Temple's bound with a proved gap for a 16-site piece of the square lattice in the Hubbard model

The sites, with one orbital each, lie on a square grid:

 1   2   3   4   5
 6   7   8       9
10  11  12  13  14
15  16

The 21 nearest-neighbour bonds are 1–2–3–4–5, 6–7–8, 10–11–12–13–14, 15–16, 1–6, 2–7, 3–8, 5–9, 6–10, 7–11, 8–12, 9–14, 10–15 and 11–16. The Hamiltonian is H = −t Σ hᵢⱼ + U Σ nᵢ↑nᵢ↓, where hᵢⱼ = Σσ (c†ᵢσ cⱼσ + h.c.) hops along a bond. Here t = 1 and U = 3, so energies are in units of t.

With four electrons and total spin 0, this finite lattice model has 5,440 multiplets, with energies E₀ ≤ E₁ ≤ …. We bound E₀ from both sides, using only products of the Hamiltonian with vectors.

Bounds are rounded outwards: lower ones (including Temple's ρ) down, and upper ones (the mean energies) up. Differences and percentages come from the printed numbers.

Temple's inequality says that a state with mean energy m and variance σ² gives E₀ ≥ m − σ²/(ρ − m), provided that m < ρ ≤ E₁. It follows from ⟨(H − E₀)(H − ρ)⟩ ≥ 0. A Ritz value for E₁ is an upper bound, so it can't serve as ρ. But the repulsion is positive, so no level Eⱼ falls as U grows, and at U = 0 all are known. The one-electron levels are ±2.9940, ±2.0292, ±1.8465, ±1.5056, ±1.2886, ±0.6127, ±0.4167 and ±0.1799. Listing their occupations from the lowest up, the free singlets begin:

level | occupations | energy
E₀ | 22 | −10.0464
E₁ | 211 | −9.8637
E₂ | 202 | −9.6810
E₃ | 2101 | −9.5228
E₄ | 2011 | −9.3401
E₅ | 21001 | −9.3058

The free E₁ gives ρ = −9.864, but at U = 3 the best trial state has m = −9.475585, which is above it. So start from E₄ ≥ −9.341 and raise U in steps, with the start and the steps planned from the numerical low spectrum up to the final U. Eⱼ ≥ x means that at most j levels lie below x, so finding i of them in a window under x leaves at most j − i below the window, there and at all larger U. Residuals verify each value to 10⁻⁴ (0.09 s in all, without the planning).

U | known | eigenvalues found below that | conclusion
0.6 | E₄ ≥ −9.341 | −9.3472 | E₃ ≥ −9.348
1.35 | E₃ ≥ −9.348 | −9.3543 | E₂ ≥ −9.355
2.5 | E₂ ≥ −9.355 | −9.3636 | E₁ ≥ −9.364

So ρ = −9.364 is valid at U = 3, whereas such a chain from E₂ or E₃ is estimated to end near −9.69 or −9.55. The trial states are Lanczos vectors grown from the free ground singlet, which has Σ⟨nᵢ↑nᵢ↓⟩ = 0.0025 + 0.0284 + 0.0562 + 0.0150 + 0.0048 + 0.0121 + 0.0412 + 0.0261 + 0.0013 + 0.0465 + 0.0629 + 0.0060 + 0.0002 + 0.0003 + 0.0181 + 0.0171 = 0.3387, and so m ≈ −10.0464 + 3×0.3387. The tridiagonal matrix begins with −9.03, −1.08, −0.51, 3.34, 1.10 on its diagonal and 1.56, 3.13, 5.64, 6.21 beside it. Lehmann's bound is Temple's for the vector of the same Krylov space that makes it highest. Widths are shares of the 0.446 that m gains in all.

Lanczos steps | m ≥ E₀ | σ² | ρ − m | Temple | width | Lehmann | width
0 | −9.030 | 2.42 | −0.334 | no bound | – | no bound | –
1 | −9.323 | 0.336 | −0.041 | no bound | – | no bound | –
2 | −9.367339 | 0.1765 | 0.003339 | −62.3 | 11868% | −58.8 | 11084%
3 | −9.3876 | 0.0898 | 0.0236 | −13.2 | 855% | −11.91 | 566%
4 | −9.40234 | 0.0670 | 0.03834 | −11.15 | 392% | −10.28 | 197%
6 | −9.424 | 0.0507 | 0.060 | −10.27 | 190% | −9.70 | 62%
8 | −9.443 | 0.0406 | 0.079 | −9.96 | 116% | −9.57 | 28%
10 | −9.458 | 0.0327 | 0.094 | −9.81 | 79% | −9.521 | 14%
12 | −9.4665 | 0.0144 | 0.1025 | −9.61 | 32% | −9.498 | 7.1%
15 | −9.472 | 0.00645 | 0.108 | −9.532 | 13% | −9.484 | 2.7%
20 | −9.4752 | 0.000823 | 0.1112 | −9.4827 | 1.7% | −9.4772 | 0.45%
25 | −9.47554 | 0.000119 | 0.11154 | −9.4767 | 0.26% | −9.47583 | 0.065%
30 | −9.475585 | 0.0000034 | 0.111585 | −9.475616 | 0.0070% | −9.475603 | 0.0040%

Taking E₀ ≈ −9.475585, after 12 steps the upper bound is off by 0.0091 and Temple's by 0.13. The inequality allows the admixed states to sit at ρ, 0.112 above E₀, while their typical excitation energy σ²/(m − E₀) is 0.0144/0.0091 ≈ 1.6. The numerical E₁ ≈ −9.297 in place of ρ would narrow Temple's last bracket by a factor of 1.60. Temple's last bound is −9.475616, and Lehmann's best gives −9.475603 ≤ E₀ ≤ −9.475585. This singlet is nondegenerate, with the next at least 0.111585 higher.